Casimir bounds for Cu₆Mn₄ as a triangulated polyhedron with 10 vertices

Sites 1, 2, 3, 4 are Mn²⁺ (s = 5/2); sites 5…10 are Cu²⁺ (s = 1/2). H = Σ J Sᵢ·Sⱼ over 24 bonds (model values, cm⁻¹):
J = 20 on 2–5, 2–9, 3–8, 3–9, 4–5, 4–8
J = −10 on 5–6, 5–7, 5–8, 5–9, 6–7, 6–9, 6–10, 7–8, 7–10, 8–9, 8–10, 9–10
J = 1 on 1–2, 1–3, 1–4, 2–3, 2–4, 3–4
Bound E₀, the lowest of its 82,944 energies, by splitting H into solvable pieces.

Bounds are rounded outwards (lower ones down, upper ones up). Gaps, the slack and its shares come from the printed numbers.

If H is a sum of pieces, E₀ is at least the sum of their lowest eigenvalues. S(A) sums the spins on the sites A, so S(A)² = Σ s(s+1) + 2Σ Sᵢ·Sⱼ. Two such spins of sizes a and b, coupled to c (written a ⊗ b → c), have S(A)·S(B) = [c(c+1) − a(a+1) − b(b+1)]/2. Images are under the 6 symmetries generated by (2 4)(6 7)(8 9) and (3 4)(5 9)(7 10).

Minimizing each bond, E₀ ≥ −6×(5/2)×(5/2 + 1) − 6×20×(1/2)×(5/2 + 1) − 12×10×(1/2)×(1/2) = −292.5. That would need S₂·S(1,3,4,5,9) = −3×8.75 − 2×1.75 = −29.75, below its minimum −23.75.

A star is a site with some of its neighbours. A linear program shares the couplings among stars:
  0.5 S₂·S(1,3,4,5,9) ≥ −0.5×(5/2)×(17/2 + 1) = −11.875; likewise S₃·S(1,2,4,8,9) and S₄·S(1,2,3,5,8)
  0.5 S₁·S(2,3,4) ≥ −0.5×(5/2)×(15/2 + 1) = −10.625
  19.5 S₅·S(2,4) ≥ −19.5×(1/2)×(5 + 1) = −58.5; likewise S₈·S(3,4) and S₉·S(2,3)
  −10 S₅·S₆ ≥ −10×(1/2)×(1/2) = −2.5; likewise S₅·S₇, S₆·S₉, S₇·S₈, S₈·S₁₀ and S₉·S₁₀
  −10 S₅·S₈ ≥ −10×(1/2)×(1/2) = −2.5; likewise S₅·S₉ and S₈·S₉
  −10 S₆·S₇ ≥ −10×(1/2)×(1/2) = −2.5; likewise S₆·S₁₀ and S₇·S₁₀
Pairs in several pieces get their full J: 2×0.5 = 1 on 1–2, 2–3; 19.5 + 0.5 = 20 on 2–5 (and pairs equivalent by symmetry). So E₀ ≥ −3×11.875 − 10.625 − 3×58.5 − 6×2.5 − 3×2.5 − 3×2.5 = −251.75. No weights do better: ⟨Sᵢ·Sⱼ⟩ = −85/12 on 1–2, 1–3, 1–4; −41/6 on 2–3, 2–4, 3–4; −1.5 on 2–5, 2–9, 3–8, 3–9, 4–5, 4–8; 0.25 on 5–6, 5–7, 5–8, 5–9, 6–7, 6–9, 6–10, 7–8, 7–10, 8–9, 8–10, 9–10 obeys all such inequalities at this energy. But it makes S(1,2,3,4)² = 35 + 2×(−3×85/12 − 3×41/6) = −48.5, below its minimum 0.

Adding triangles and tetrahedra:
  0.5 S(1,2,3,4)² ≥ 0
  20 S₅·S(2,4) ≥ −20×(1/2)×(5 + 1) = −60; likewise S₈·S(3,4) and S₉·S(2,3)
  −10 S₅·S₆ ≥ −10×(1/2)×(1/2) = −2.5; likewise S₅·S₇, S₆·S₉, S₇·S₈, S₈·S₁₀ and S₉·S₁₀
  −10 S₅·S₈ ≥ −10×(1/2)×(1/2) = −2.5; likewise S₅·S₉ and S₈·S₉
  −10 S₆·S₇ ≥ −10×(1/2)×(1/2) = −2.5; likewise S₆·S₁₀ and S₇·S₁₀
Subtract the squares' s(s+1) terms, 2×8.75 = 17.5. So E₀ ≥ −3×60 − 6×2.5 − 3×2.5 − 3×2.5 − 17.5 = −227.5. Bicliques such as S(2,8)·S(3,4,5,9) gain nothing.

S(A)², S(B)² and S(A)·S(B) commute, so mixed pieces are solvable too, bonded or not:
  S₁·S(2,3,4) ≥ −(5/2)×(15/2 + 1) = −21.25
  20 S₅·S(2,4) + 0.5 S(2,4)² is least at 1/2 ⊗ 5 → 9/2: 20×(−3) + 0.5×30 = −45 [3 images]
  −10 S₅·S₆ ≥ −10×(1/2)×(1/2) = −2.5; likewise S₅·S₇, S₆·S₉, S₇·S₈, S₈·S₁₀ and S₉·S₁₀
  −10 S₅·S₈ ≥ −10×(1/2)×(1/2) = −2.5; likewise S₅·S₉ and S₈·S₉
  −10 S₆·S₇ ≥ −10×(1/2)×(1/2) = −2.5; likewise S₆·S₁₀ and S₇·S₁₀
Subtract the squares' s(s+1) terms, 3×8.75 = 26.25. So E₀ ≥ −21.25 − 3×45 − 6×2.5 − 3×2.5 − 3×2.5 − 26.25 = −212.5.

Any state's mean energy bounds E₀ from above. A collinear state with 2, 3, 4 down frustrates 2–3, 2–4, 3–4 and gives −6×25 − 3×6.25 − 12×2.5 + 3×6.25 = −180. In a coupled state Sᵢ acts as gᵢS(A) (projection theorem), with g = 1 at first. Joining A to B adds the energy K times the product S(A)·S(B), where K = Σ J gᵢgⱼ over the bonds between them:
  Align S(1,5,6,7,8,10) to 5: g = 1/10 for s = 1/2 and 1/2 for s = 5/2, inner bonds −8×10×0.25 = −20.
  Align S(2,3) to 5: g = 1/2, inner bonds 1×6.25 = 6.25.
  S(2,3) with S₉, 5 ⊗ 1/2 → 9/2: product (24.75 − 30 − 0.75)/2 = −3, K = 2×20×(1/2) = 20, energy −60; g scales by (30 − 3)/24.75 = 12/11 and −1/11.
  S(2,3,9) with S₄, 9/2 ⊗ 5/2 → 7: product (56 − 24.75 − 8.75)/2 = 11.25, K = 2×1×(6/11) = 12/11, energy 135/11; g scales by (24.75 + 11.25)/56 = 9/14 and 5/14.
  S(1,5,6,7,8,10) with S(2,3,4,9), 5 ⊗ 7 → 2: product (6 − 30 − 56)/2 = −40, K = 2×1×(27/77)×(1/2) + 1×(5/14)×(1/2) + 2×20×(1/10)×(27/77) + 2×20×(1/10)×(5/14) − 4×10×(−9/154)×(1/10) = 1107/308, energy −11070/77.
So E₀ ≤ −20 + 6.25 − 60 + 135/11 − 11070/77 < −205.24, with S = 2.

method | certified E₀ | relative gap to −210.20
24 bonds | ≥ −292.50 | 39%
+ 286 stars | ≥ −251.75 | 20%
+ 19 triangles and tetrahedra | ≥ −227.50 | 8.2%
+ 75 bicliques | ≥ −227.50 | 8.2%
16 pieces as above | ≥ −212.50 | 1.1%
SDP, ⟨O†O⟩ ≥ 0 for O linear in the spins (12 moments, <0.1 s) | ≥ −397.41 | 89%
SDP, O quadratic (164 moments, 0.1 s) | ≥ −210.33 | 0.062%
collinear | ≤ −180.00 | 14%
coupled | ≤ −205.24 | 2.4%
matrix-product state (43 multiplets kept, S = 2, 0.7 s) | ≤ −210.20 | 0

Uncertified ⟨Sᵢ·Sⱼ⟩, averaged over images, in the matrix-product state (coupled state in brackets): −7.04 (−7.06) on 1–2, 6.12 (6.17) on 2–3, −1.49 (−1.44) on 2–5, 0.24 (0.24) on 5–6, 0.22 (0.24) on 5–8, 0.25 (0.25) on 6–7. The last split's slack, −210.2 + 212.5 = 2.3, divides among its pieces by how far their means in that state (from unrounded correlations) exceed their minima:
piece | mean | minimum | share with images
20 S₅·S(2,4) + 0.5 S(2,4)² | −44.692 | −45 | 40%
−10 S₅·S₈ | −2.247 | −2.5 | 33%
−10 S₅·S₆ | −2.423 | −2.5 | 20%
S₁·S(2,3,4) | −21.12 | −21.25 | 6%
−10 S₆·S₇ | −2.495 | −2.5 | 1%